Handy–Bessis bounds for the double well 0.5x⁸ + 10x⁶ − 0.25x⁴

A particle on the whole line has H = ½p² + V, with V = 0.5x⁸ + 10x⁶ − 0.25x⁴ and ħ = m = 1. V has local minima of −2.31×10⁻⁵ at x ≈ ±0.129; a local maximum of 0 at x = 0. Bound the lowest level, E₀.

Bounds, including derived ones, are rounded outwards (lower ones down, upper ones up). Widths come from the printed numbers.

The lowest state has no node, so μₜ = ∫xᵗψ dx are the moments of a positive measure. For a test function h, (H − E)h = R with
  R = −0.5h″ + (0.5x⁸ + 10x⁶ − 0.25x⁴ − E)h.
At E = E₀, ∫Rψ dx = 0. Taking h = xᵗ for even t gives
  0.5μₜ₊₈ + 10μₜ₊₆ − 0.25μₜ₊₄ − Eμₜ − 0.5t(t − 1)μₜ₋₂ = 0
With μ₀ = 1, in terms of E, μ₂, μ₄ and μ₆,
  μ₈ = 2E + 0.5μ₄ − 20μ₆
  μ₁₀ = 2 − 40E + 2Eμ₂ − 10μ₄ + 400.5μ₆
  μ₁₂ = −40 + 801E + 12μ₂ − 40Eμ₂ + 200.25μ₄ + 2Eμ₄ − 8020μ₆
  μ₁₄ = 801 − 16040E − 240μ₂ + 801Eμ₂ − 3980μ₄ − 40Eμ₄ + 160600.25μ₆ + 2Eμ₆
  μ₁₆ = −16040 + 321200.5E + 4E² + 4806μ₂ − 16040Eμ₂ + 79700.125μ₄ + 802Eμ₄ − 3215959μ₆ − 80Eμ₆

Their Hankel matrix must be positive. For instance,
  μ₄μ₈ − μ₆² = 2Eμ₄ + 0.5μ₄² − 20μ₄μ₆ − μ₆² ≥ 0
  μ₆μ₁₀ − μ₈² = −4E² − 2Eμ₄ + 2μ₆ + 40Eμ₆ + 2Eμ₂μ₆ − 0.25μ₄² + 10μ₄μ₆ + 0.5μ₆² ≥ 0
Where that fails, some h has R > 0, which the integral above forbids at E₀. At E = 0.9,
  h = x⁴ − 3x² + 2.5
  h″ = 12x² − 6
  R = 0.5x¹² + 8.5x¹⁰ − 29x⁸ + 25.75x⁶ − 1.525x⁴ − 3.3x² + 0.75
R is positive, with minimum 0.10 at x ≈ ±0.550. As h > 0 too, the local energy E + R/h exceeds E, and E₀ > 0.9 (Barta).
At E = 1.5,
  h = x⁶ − 7x⁴ + 16x² − 10.8
  h″ = 30x⁴ − 84x² + 32
  R = 0.5x¹⁴ + 6.5x¹² − 62.25x¹⁰ + 156.35x⁸ − 113.5x⁶ − 1.8x⁴ + 18x² + 0.2
R is positive, with minimum 0.20 at x = 0. Here h changes sign at x ≈ ±1.09. Kept only where h < 0, so that hR < 0, the test function is a trial state of energy below E, so E₀ < 1.5.
The table has the best bounds found as more moments are used, each with an exactly checked h. Diagonalization guides the search for E. The interval's width is relative to the first excitation energy, E₁ − E₀ ≈ 3.38.

moments up to | largest parity block | E₀ | width | seconds
x⁸ | 3 | ≥ −0.1 | — | 0.02
x¹⁰ | 3 | ≥ −0.1 | — | 0.03
x¹² | 4 | ≥ 1.00 | — | 0.03
x¹⁴ | 4 | [1.07, 1.45] | 0.11 | 0.03
x¹⁶ | 5 | [1.07, 1.246] | 0.052 | 0.04
x²⁰ | 6 | [1.193, 1.246] | 0.016 | 0.04
x²⁴ | 7 | [1.2051, 1.2093] | 0.0012 | 0.04
x²⁸ | 8 | [1.2068, 1.20756] | 2.2×10⁻⁴ | 0.06
x³² | 9 | [1.207403, 1.20754] | 4.1×10⁻⁵ | 0.07
x⁴⁰ | 11 | [1.2074258, 1.2074273] | 4.4×10⁻⁷ | 0.1

Any positive factor may multiply both the measure and the test function, which changes the recursion. With moments up to x¹⁴, and factors scaled to the diagonalized state's size:

factor | E₀ | width
exp(−0.7x²) | [1.14, 1.56] | 0.12
exp(−2x²) | [0.99, 1.28] | 0.086
exp(−4x²) | [1.15, 1.49] | 0.10
exp(−x⁴) | [0.94, 1.32] | 0.11
exp(−2x⁴) | ≤ 1.53 | —
exp(−6x⁴) | ≤ 2.0 | —

With the factor exp(−2x²),
  R = −0.5h″ + 4xh′ + (0.5x⁸ + 10x⁶ − 0.25x⁴ − 8x² + 2 − E)h
  0.5μₜ₊₈ + 10μₜ₊₆ − 0.25μₜ₊₄ − 8μₜ₊₂ + [2(2t + 1) − E]μₜ − 0.5t(t − 1)μₜ₋₂ = 0
At E = 1.18,
  h = x⁸ − 2.6x⁶ − 0.1x⁴ + 2x² + 2.5
  h′ = 8x⁷ − 15.6x⁵ − 0.4x³ + 4x
  h″ = 56x⁶ − 78x⁴ − 1.2x² + 4
  R = 0.5x¹⁶ + 8.7x¹⁴ − 26.3x¹² − 7.35x¹⁰ + 74.895x⁸ − 67.232x⁶ + 20.693x⁴ − 1.76x² + 0.05
R is positive, with minimum 0.0052 at x ≈ ±0.239. Also h > 0, so E₀ > 1.18.
At E = 1.3,
  h = x⁶ + 0.7x⁴ − 1.35x² − 1.8
  h′ = 6x⁵ + 2.8x³ − 2.7x
  h″ = 30x⁴ + 8.4x² − 2.7
  R = 0.5x¹⁴ + 10.35x¹² + 6.075x¹⁰ − 22.575x⁸ + 1.4375x⁶ + 7.94x⁴ − 1.545x² + 0.09
R is positive, with minimum 0.014 at x ≈ ±0.316. Here h changes sign at x ≈ ±1.15, so E₀ < 1.3.

moments up to | E₀ with this factor | width | seconds
x⁸ | ≥ −0.8 | — | 0.01
x¹⁰ | [0.96, 2.6] | 0.49 | 0.02
x¹² | [0.96, 1.41] | 0.13 | 0.02
x¹⁴ | [0.99, 1.28] | 0.086 | 0.02
x¹⁶ | [1.185, 1.28] | 0.028 | 0.02
x²⁰ | [1.196, 1.2093] | 0.0039 | 0.04
x²⁴ | [1.20724, 1.2090] | 5.2×10⁻⁴ | 0.06
x²⁸ | [1.20725, 1.207461] | 6.2×10⁻⁵ | 0.07
x³² | [1.207420, 1.207445] | 7.4×10⁻⁶ | 0.07
x⁴⁰ | [1.20742659, 1.20742682] | 6.8×10⁻⁸ | 0.1

E₀ is concave in the coefficient of x⁶ in V, with slope ⟨x⁶⟩. The same method gives E₀ ≥ 1.1763817 at 9 and E₀ ≥ 1.2362975 at 11. The chords to E₀ ≤ 1.20742682 at 10 put ⟨x⁶⟩ in [0.0288, 0.0311], and diagonalization gives 0.0299.

Perturbation theory about the oscillator 8x², whose lowest state is exp(−2x²), multiplies that state by 1 + h₁ + h₂ + …, with
  h₁ = (17349x² − 9636x⁴ − 10688x⁶ − 384x⁸)/24576
  h₂ = (7041276900x² + 12899893545x⁴ − 2938040280x⁶ + 1487920560x⁸ + 11040976128x¹⁰ + 4555658240x¹² + 293191680x¹⁴ + 5160960x¹⁶)/42278584320
Its partial sums, of the terms as rounded, compare with the best bounds on E₀ as follows.

order | energy term | sum | (sum − nearer bound)/(E₁ − E₀)
0 and 1 | 10601/8192 ≈ 1.2941 | 1.2941 | 0.026
2 | ≈ −0.1665 | 1.1276 | −0.024
3 | ≈ 0.6007 | 1.7283 | 0.15
4 | ≈ −5.8435 | −4.1152 | −1.6
5 | ≈ 89.7668 | 85.6516 | 25

Let E* be the lowest level for odd states. With test functions x exp(−2x²) h,
  R = −0.5h″ + (4x − x⁻¹)h′ + (0.5x⁸ + 10x⁶ − 0.25x⁴ − 8x² + 6 − E)h
  0.5μₜ₊₈ + 10μₜ₊₆ − 0.25μₜ₊₄ − 8μₜ₊₂ + [2(2t + 3) − E]μₜ − 0.5t(t + 1)μₜ₋₂ = 0
  μ₈ = −12 + 2E + 16μ₂ + 0.5μ₄ − 20μ₆
  μ₁₀ = 246 − 40E − 348μ₂ + 2Eμ₂ + 6μ₄ + 400.5μ₆
  μ₁₂ = −4926 + 801E + 6988μ₂ − 40Eμ₂ − 163.75μ₄ + 2Eμ₄ − 8004μ₆
At E = 4.54,
  h = x⁸ − 2x⁶ − 0.7x⁴ + 1.27x² + 2.7
  h′ = 8x⁷ − 12x⁵ − 2.8x³ + 2.54x
  h″ = 56x⁶ − 60x⁴ − 8.4x² + 2.54
  R = 0.5x¹⁶ + 9x¹⁴ − 20.6x¹² − 13.865x¹⁰ + 63.685x⁸ − 54.6375x⁶ + 18.943x⁴ − 2.5858x² + 0.132
R is positive, with minimum 0.013 at x ≈ ±0.343. Also h > 0, so E* > 4.54.
At E = 4.65,
  h = x¹⁰ − 6x⁸ + 9.2x⁶ + 3x⁴ − 4.9x² − 10.6
  h′ = 10x⁹ − 48x⁷ + 55.2x⁵ + 12x³ − 9.8x
  h″ = 90x⁸ − 336x⁶ + 276x⁴ + 36x² − 9.8
  R = 0.5x¹⁸ + 7x¹⁶ − 55.65x¹⁴ + 87x¹² + 114.6x¹⁰ − 383.75x⁸ + 320.445x⁶ − 99.3x⁴ + 8.985x² + 0.39
R is positive, with minimum 0.022 at x ≈ ±0.545. Here h changes sign at x ≈ ±1.35, so E* < 4.65.
Moments up to x⁴⁰ put E* in [4.5888078, 4.58880890], and E* − E₀ in [3.38138098, 3.38138231].